Γ₈⊗t₂ Jahn–Teller model: lowest level of a sector

An electronic quartet is coupled to three degenerate vibrations aᵢ through Hermitian 4×4 matrices with ΓᵢΓₖ + ΓₖΓᵢ = 2δᵢₖ. Their number of quanta, N = Σaᵢ†aᵢ, has no cut-off, and in units of one quantum
H = N + 0.6ΣᵢΓᵢ(aᵢ + aᵢ†).
Enclose the lowest energy E among the states that H connects to a state with no quanta.

Bounds are rounded outwards (lower ones down, upper ones up). Gaps, misses and percentage errors come from the printed numbers.

With A = ΣΓᵢaᵢ, anticommutation gives AA† + A†A = 2N + 3. So repeated A† generates a chain from N = 0, along which A†A takes the values 0, 3, 2, 5, 4, …. In this chain d(n) = ⟨n|H|n⟩ and β(n) = ⟨n−1|H|n⟩², counting sites from 0.
d(2j) = 2j, β(2j) = 0.36(2j).
d(2j+1) = 2j + 1, β(2j+1) = 0.36(2j+3).
Thus d = 0, 1, 2, 3, 4, 5, 6, 7, … and β = 0, 1.08, 0.72, 1.8, 1.44, 2.52, 2.16, 3.24, ….

For any weight q > 0, a link can lower the energy by at most qψ(n)² + (β/q)ψ(n−1)², by a completed square. So H ≥ diag R, with R(n) = d(n) − q(n) − β(n+1)/q(n+1) and q(0) = 0. The weights q(2j) = 2j and q(2j+1) = 0.5(2j+3) give
R(2j) = 2j − 2j − 0.72 = −0.72,
R(2j+1) = 2j + 1 − 0.5(2j+3) − 0.36 = j − 0.86.
So R = −0.72, −0.86, −0.72, 0.14, −0.72, … and E ≥ R(1) = −0.86.

Now keep sites 0 to 5 exact. For the tail, q(2j) = 0.625(2j) and q(2j+1) = 0.625(2j+3) give
R(2j) = 2j − 0.625(2j) − 0.576 = 0.75j − 0.576,
R(2j+1) = 2j + 1 − 0.625(2j+3) − 0.576 = 0.75j − 1.451.
Beyond site 5, R(n) ≥ R(7) = 0.799 ≥ x = −0.756, so there the pivots of H − x, eliminated inwards by p(n) = d(n) − x − β(n+1)/p(n+1), are at least q(n). From q(6) = 3.75, rounding down:
p(5): 5.756 − 2.16/3.75 → 5.18
p(4): 4.756 − 2.52/5.18 → 4.269
p(3): 3.756 − 1.44/4.269 → 3.418
p(2): 2.756 − 1.8/3.418 → 2.229
p(1): 1.756 − 0.72/2.229 → 1.432
p(0): 0.756 − 1.08/1.432 → 0.001
All are positive, so E ≥ −0.756. The state ψ = (50, −36, 14, −5, 2) has Σψ² = 4021 and Σdψ² = 1296 + 392 + 75 + 16 = 1779, and the links subtract 2(1800√1.08 + 504√0.72 + 70√1.8 + 10√1.44) ≥ 4808.3, so ⟨H⟩ ≤ (1779 − 4808.3)/4021 ≤ −0.753.

The coupling lowers the level by S = d(0) − E ≈ 0.755. Each row is a separate certificate, whose pivots keep more digits than the worked ones.
last site kept | lower (pivots) | upper (chain cut there) | gap/S | time
1 | −0.85 | −0.65 | 0.26 | 3 ms
2 | −0.757 | −0.734 | 0.030 | 3 ms
3 | −0.7565 | −0.7523 | 0.0056 | 4 ms
4 | −0.75459 | −0.75428 | 4.1e-4 | 3 ms
6 | −0.7545241 | −0.7545225 | 2.1e-6 | 3 ms
7 | −0.754523677 | −0.754523587 | 1.2e-7 | 4 ms

The bound −0.86 misses by 14% of S, of which 95.5% is ⟨R⟩ − R(1) and 4.5% the dropped squares. Uncertified, ⟨N⟩ ≈ 0.445.

Second-order perturbation theory about site 0 gives 0 − 1.08/1 ≈ −1.080, which is too low by 43% of S. Fourth order adds (1.08/1²)(1.08/1 − 0.72/2) ≈ 0.778, and the sum, −0.302, is too high by 60% of S.

With the couplings scaled by λ, new round weights, and the miss and S taken from each row's upper bound:
λ | bound from the least R | E | its miss/S
0.25 | −0.0750 | [−0.0648, −0.0647] | 16%
0.5 | −0.2900 | [−0.2350, −0.2349] | 23%
1.5 | −1.610 | [−1.416, −1.415] | 14%
2 | −2.315 | [−2.194, −2.193] | 5.6%
3 | −4.490 | [−4.141, −4.140] | 8.5%